Weighted clusters for the mixed-spin (1/2, 1) XY model on a bond-depleted triangular lattice, J = (1, 1, 1, 1), Δ = 0

Spins 1/2 (A and C sites) and 1 (B sites) sit on an infinite triangular lattice with 4/15 of its bonds removed. Its 2D cell has five sites (A1, A2, B, C1, C2), and B(1,0) is B shifted by (1,0) cells. Each cell's eleven bonds form four symmetry classes:
class 1, J₁ = 1: A1–B, A1–B(1,0), A2–B, A2–B(1,0) (making one-dimensional strands)
class 2, J₂ = 1: A1–C1, A1–C1(1,0), A2–C2(0,−1), A2–C2(1,−1) (making chains)
class 3, J₃ = 1: C1–C2, C1–C2(−1,0) (making chains)
class 4, J₄ = 1: A1–A2 (making dimers)
H = Σ J (SˣᵢSˣⱼ + SʸᵢSʸⱼ + Δ SᶻᵢSᶻⱼ) counts each bond once, with Δ = 0 and ħ = 1. Bound the ground-state energy per site, e.

Bounds are rounded outwards (lower ones down, upper ones up), and the levels in the term-by-term sum down. Gaps and percentages come from the printed numbers.

Let t₁, t₂, t₃, t₄ be the means of ⟨SˣSˣ + SʸSʸ⟩ over each class and z₁, z₂, z₃, z₄ those of ⟨SᶻSᶻ⟩ over each class. Then e = 0.8 t₁ + 0.8 t₂ + 0.4 t₃ + 0.2 t₄. One bond splits by its total Sᶻ, with levels ±√0.5, 0 in class 1; −0.5, 0.5, 0 in classes 2, 3 and 4. Term by term, e ≥ −(4/5) × 0.7072 − (7/5) × 0.5 > −1.2658.

Any state bounds e from above. These repeat a unit along the given cell vectors, perhaps with commuting or disjoint gates on top, so that interval arithmetic can evaluate them on the infinite lattice.
optimized unit | repeated by | e ≤
ten unentangled spins | (1,0) (1,−2) | −0.65 + 10⁻⁶
ten spins with 22 commuting gates exp(−iθSᶻSᶻ), one a bond, in local axes | (1,0) (1,−2) | −0.6978
two 10-site clusters | (2,0) (0,2) | −0.6867
one 12-site and one 8-site cluster joined by four 4-site and one 3-site gate | (2,0) (1,−2) | −0.7020

For Anderson's cluster bound, spread one cell's total couplings, 4 for t₁, 4 for t₂, 2 for t₃, 1 for t₄, 0 for z₁, 0 for z₂, 0 for z₃ and 0 for z₄, over the matching terms in a cluster, to make an operator W. Averaged over its symmetry copies, ⟨W⟩ = 5e in the ground state, so e ≥ λ/5 for its lowest eigenvalue λ. The weights can be tuned, and other terms added with weights that cancel over equivalent places, since neither changes that average. These are five of 38 clusters tried with tuned weights, each the best trade-off of bound and simplicity in its size range, except IV, picked as a weaker contrast:
I, a class-2 bond with five of its seven neighbours: A1, C1, B, A1(−1,0), A2, C2, C2(−1,0)
II, a class-1 bond with five of its six neighbours and one further site: A1, B, A2, B(1,0), C1, A1(−1,0), C1(1,0), C2
III, a class-2 bond with its seven neighbours and one further site: A1, C1, B, A1(−1,0), A2, C2, C1(1,0), B(1,0), C2(−1,0), A2(−1,1)
IV, B with its four neighbours and six further sites: B, A1, A2, A1(−1,0), A2(−1,0), C1, C2(0,−1), C2, C1(0,−1), C2(−1,0), C1(1,−1)
V, C1 with its four neighbours and eight further sites: C1, A1, A1(−1,0), B, C2, C2(−1,0), A2(−1,1), A2, A2(−1,0), C1(1,0), C1(−1,0), B(1,0), B(−1,0)

The table has certified lower bounds on e, with the number of free weights in brackets. The gap is from a row's best bound to the best trial state's energy, relative to that energy's magnitude, 0.7020.
cluster | sites | bonds by class | equal weights | tuned weights | added one- and two-site terms | added three-site terms | gap | seconds
I | 7 | 3+2+2+1 | −0.7967 | −0.7890 (8) | −0.7890 (14) | −0.7890 (22) | 12% | 0.2
II | 8 | 5+3+2+1 | −0.7791 | −0.7566 (14) | −0.7551 (23) | −0.7548 (57) | 7.5% | 1
III | 10 | 5+5+3+1 | −0.7735 | −0.7428 (20) | −0.7392 (43) | −0.7391 (87) | 5.3% | 10
IV | 11 | 4+4+4+2 | −0.7642 | none free | none free | none free | 8.9% | 0.2
V | 13 | 8+6+4+2 | −0.7534 | −0.7298 (12) | −0.7269 (31) | not run | 3.5% | 25
On V, tuned weights close 46% of the gap from −0.7534 and added one- and two-site terms 5.6%. The 10 sites of III beat the 11 of IV by 0.0251.

Number the sites of IV from 1 to 11. Equal weights put 1 for t₁ on 1–2, 1–3, 1–4, 1–5; 1 for t₂ on 2–6, 3–7, 4–6, 5–7; 0.5 for t₃ on 6–8, 6–10, 7–9, 7–11; 0.5 for t₄ on 2–3, 4–5; 0 for z₁ on 1–2, 1–3, 1–4, 1–5; 0 for z₂ on 2–6, 3–7, 4–6, 5–7; 0 for z₃ on 6–8, 6–10, 7–9, 7–11; 0 for z₄ on 2–3, 4–5. For total Sᶻ = 0, 1, 2, 3, 4, W's lowest levels are −3.8209, −3.7808, −3.6464, −3.2612, −2.5408, and no other sector goes below the least of them. Interval Cholesky factorization proves W ≥ −3.8210, so e ≥ −0.7642.

The best lower bound is the table's entry for V with added one- and two-site terms, whose certificate isn't printed. So −0.7269 ≤ e ≤ −0.7020, which is 0.0520 to 0.0769 below the unentangled state's −0.65. Diagonalizing 10 sites with periods (2,0) (1,−1) gives an uncertified −0.6280, which the upper bound rules out for the infinite lattice.
uncertified mean | optimum of cluster V | best trial state | difference × coefficient in e
t₁ | −0.5482 | −0.5338 | 0.0115
t₂ | −0.2737 | −0.2620 | 0.0094
t₃ | −0.2854 | −0.2751 | 0.0041
t₄ | 0.2244 | 0.2229 | −0.0003
z₁ | −0.0755 | −0.0680 | 0.0000
z₂ | −0.0380 | −0.0309 | 0.0000
z₃ | −0.0471 | −0.0404 | 0.0000
z₄ | 0.0158 | 0.0171 | 0.0000
The last column adds up to 0.0247, which differs from cluster V's gap of 0.0249 owing to rounding.

Retuning cluster III, without added terms, at other values of Δ gives these bounds, beside some of its uncertified means:
Δ | e ≥ | z₁ | z₂ | z₃ | z₄
−0.6 | −0.6803 | −0.06 | −0.03 | −0.04 | 0.02
−0.4 | −0.6992 | −0.07 | −0.04 | −0.04 | 0.02
−0.2 | −0.7200 | −0.08 | −0.04 | −0.05 | 0.02
0.2 | −0.7675 | −0.09 | −0.04 | −0.06 | 0.02
0.4 | −0.7949 | −0.10 | −0.05 | −0.07 | 0.02
0.8 | −0.8612 | −0.13 | −0.06 | −0.10 | 0.03
Used as a trial state at another Δ, the original ground state has energy e + (0.8 z₁ + 0.8 z₂ + 0.4 z₃ + 0.2 z₄)(Δ), which can't be below that row's bound. Since e ≤ −0.7020, Δ = 0.8 gives 0.8 z₁ + 0.8 z₂ + 0.4 z₃ + 0.2 z₄ ≥ (−0.8612 + 0.7020)/0.8 ≥ −0.199 and Δ = −0.6 gives 0.8 z₁ + 0.8 z₂ + 0.4 z₃ + 0.2 z₄ ≤ (−0.6803 + 0.7020)/(−0.6) ≤ −0.036.